The order of the low levels of BeLiHe⁷⁺ (line with spacings R and 2R, R = 0.8 bohr)

Two electrons move in the continuum around fixed nuclei: Li, Be and He lie on a line in that order, with spacings R and 2R, where R = 0.8. In atomic units Ĥ = h₁ + h₂ + 1/r₁₂, with h = −∇²/2 − 3/r_Li − 4/r_Be − 2/r_He. Energies omit the nuclear repulsion, 12/0.8 + 8/1.6 + 6/2.4 = 22.5. The point group is C∞v, of whose rotations about the z axis only multiples of 45° are used to sort the states. Levels are numbered 1¹Σ⁺, 2¹Σ⁺, … in each sector. How much of their order can be proved?

Bounds are rounded outwards (lower ones down, upper ones up). Gaps come from the printed numbers.

The states of h below −1.91 are counted by the eigenvalues above 1 of its Birman–Schwinger kernel. Expanding that in 1950 Sturmians, with a bound on the rest, shows that eigenvalue number 31 is at most 0.982, so there are only 30: 10×σ + 6×π + 3×δ + φ. Gaussian orbitals |i⟩ approximate those, and 4×σ + 2×π more allow for correlation. Bounds on their residuals prove h ≥ Σ eᵢ|i⟩⟨i| − 1.91(1 − P), where P projects on all 38. These are the main ones used below, with their radius about the centre of charge, their mean inverse distance from each kind of centre (which shows where they sit) and their e:

orbital | √⟨r²⟩ | ⟨1/r_Li⟩ | ⟨1/r_Be⟩ | ⟨1/r_He⟩ | e
1σ | 0.503 | 1.57 | 3.75 | 0.59 | −13.264
2σ | 0.940 | 3.00 | 1.75 | 0.48 | −9.185
3σ | 1.36 | 0.57 | 0.96 | 1.69 | −6.054
1π | 1.03 | 1.09 | 1.29 | 0.53 | −5.888
4σ | 1.5 | 0.80 | 0.97 | 0.97 | −4.747
2π | 1.5 | 0.79 | 0.79 | 0.65 | −3.933
5σ | 1.6 | 1.02 | 1.00 | 0.62 | −3.914

Without repulsion a configuration has its bare energy, the sum of its e. A state with an electron outside P is only known to lie above −13.264 − 1.91 = −15.174, a ceiling on every bound from these orbitals. Bazley's projection restores part of the repulsion: by Cauchy–Schwarz, 1/r₁₂ is at least the operator that is (Q r₁₂ Q)⁻¹ on a set Q of configurations and 0 elsewhere, so that replacement lowers every level. Here Q holds all 1444 products, and the true Ĥ in the same space gives upper bounds (18 s). Each gap is relative to the level's distance below the one-electron ion at −13.254.

level | leading configuration (uncertified) | its bare energy | lower | upper | gap
1¹Σ⁺ | (1σ)² 97% | −13.264 − 13.264 = −26.528 | −24.499 | −24.317 | 1.6%
1³Σ⁺ | 1σ 2σ over 99% | −13.264 − 9.185 = −22.449 | −21.296 | −21.263 | 0.41%
2¹Σ⁺ | 1σ 2σ 96% | −13.264 − 9.185 = −22.449 | −20.783 | −20.622 | 2.2%
2³Σ⁺ | 1σ 3σ 98% | −13.264 − 6.054 = −19.318 | −18.592 | −18.570 | 0.41%
3¹Σ⁺ | 1σ 3σ 95% | −13.264 − 6.054 = −19.318 | −18.537 | −18.497 | 0.76%
1³Π | 1σ 1π 98% | −13.264 − 5.888 = −19.152 | −18.101 | −18.064 | 0.77%
1¹Π | 1σ 1π 97% | −13.264 − 5.888 = −19.152 | −17.963 | −17.883 | 1.7%
3³Σ⁺ | 1σ 4σ 98% | −13.264 − 4.747 = −18.011 | −17.234 | −17.205 | 0.73%
4¹Σ⁺ | 1σ 4σ 93% | −13.264 − 4.747 = −18.011 | −17.161 | −17.104 | 1.5%
5¹Σ⁺ | (2σ)² 86% | −9.185 − 9.185 = −18.370 | −16.795 | −16.646 | 4.4%
2³Π | 1σ 2π 97% | −13.264 − 3.933 = −17.197 | −16.487 | −16.451 | 1.1%
2¹Π | 1σ 2π 97% | −13.264 − 3.933 = −17.197 | −16.480 | −16.441 | 1.2%
4³Σ⁺ | 1σ 5σ 79% | −13.264 − 3.914 = −17.178 | −16.395 | −16.353 | 1.4%

The same calculation puts every other level at −16.332 or above, so exactly 5·1 + 2·2 + 4·3 + 2·6 = 33 states lie lower, counting each level's spin and spatial degeneracy. The proved order is 1¹Σ⁺ < 1³Σ⁺ < 2¹Σ⁺ < 2³Σ⁺ < 3¹Σ⁺ < 1³Π < 1¹Π < 3³Σ⁺ < 4¹Σ⁺ < 5¹Σ⁺ < {2³Π, 2¹Π} < 4³Σ⁺, with overlapping enclosures in braces. Repulsion puts 4¹Σ⁺ below 5¹Σ⁺, although 1σ 4σ starts 0.359 above (2σ)².

Separate Temple–Lehmann bounds with correlated Gaussians narrow 1¹Σ⁺ to [−24.3269082, −24.3268624], 1³Σ⁺ to [−21.264820, −21.264716] and 1³Π to [−18.068070, −18.067122].

Where one configuration makes up at least half of both a triplet and a singlet of the same symmetry, the best of these enclosures test Hund's rule. The means are those of the pure configuration in each spin:

configuration | levels | ⟨r₁₂⟩ | ⟨1/r₁₂⟩ | singlet − triplet | lower level
1σ 2σ | 1³Σ⁺, 2¹Σ⁺ | 0.954, 0.741 | 1.19, 1.87 | [0.481716, 0.642820] | triplet
1σ 3σ | 2³Σ⁺, 3¹Σ⁺ | 1.50, 1.49 | 0.769, 0.875 | [0.033, 0.095] | triplet
1σ 1π | 1³Π, 1¹Π | 1.06, 0.958 | 1.11, 1.35 | [0.104122, 0.185070] | triplet
1σ 4σ | 3³Σ⁺, 4¹Σ⁺ | 1.46, 1.45 | 0.808, 0.930 | [0.044, 0.130] | triplet
1σ 2π | 2³Π, 2¹Π | 1.52, 1.51 | 0.771, 0.795 | [−0.029, 0.046] | undecided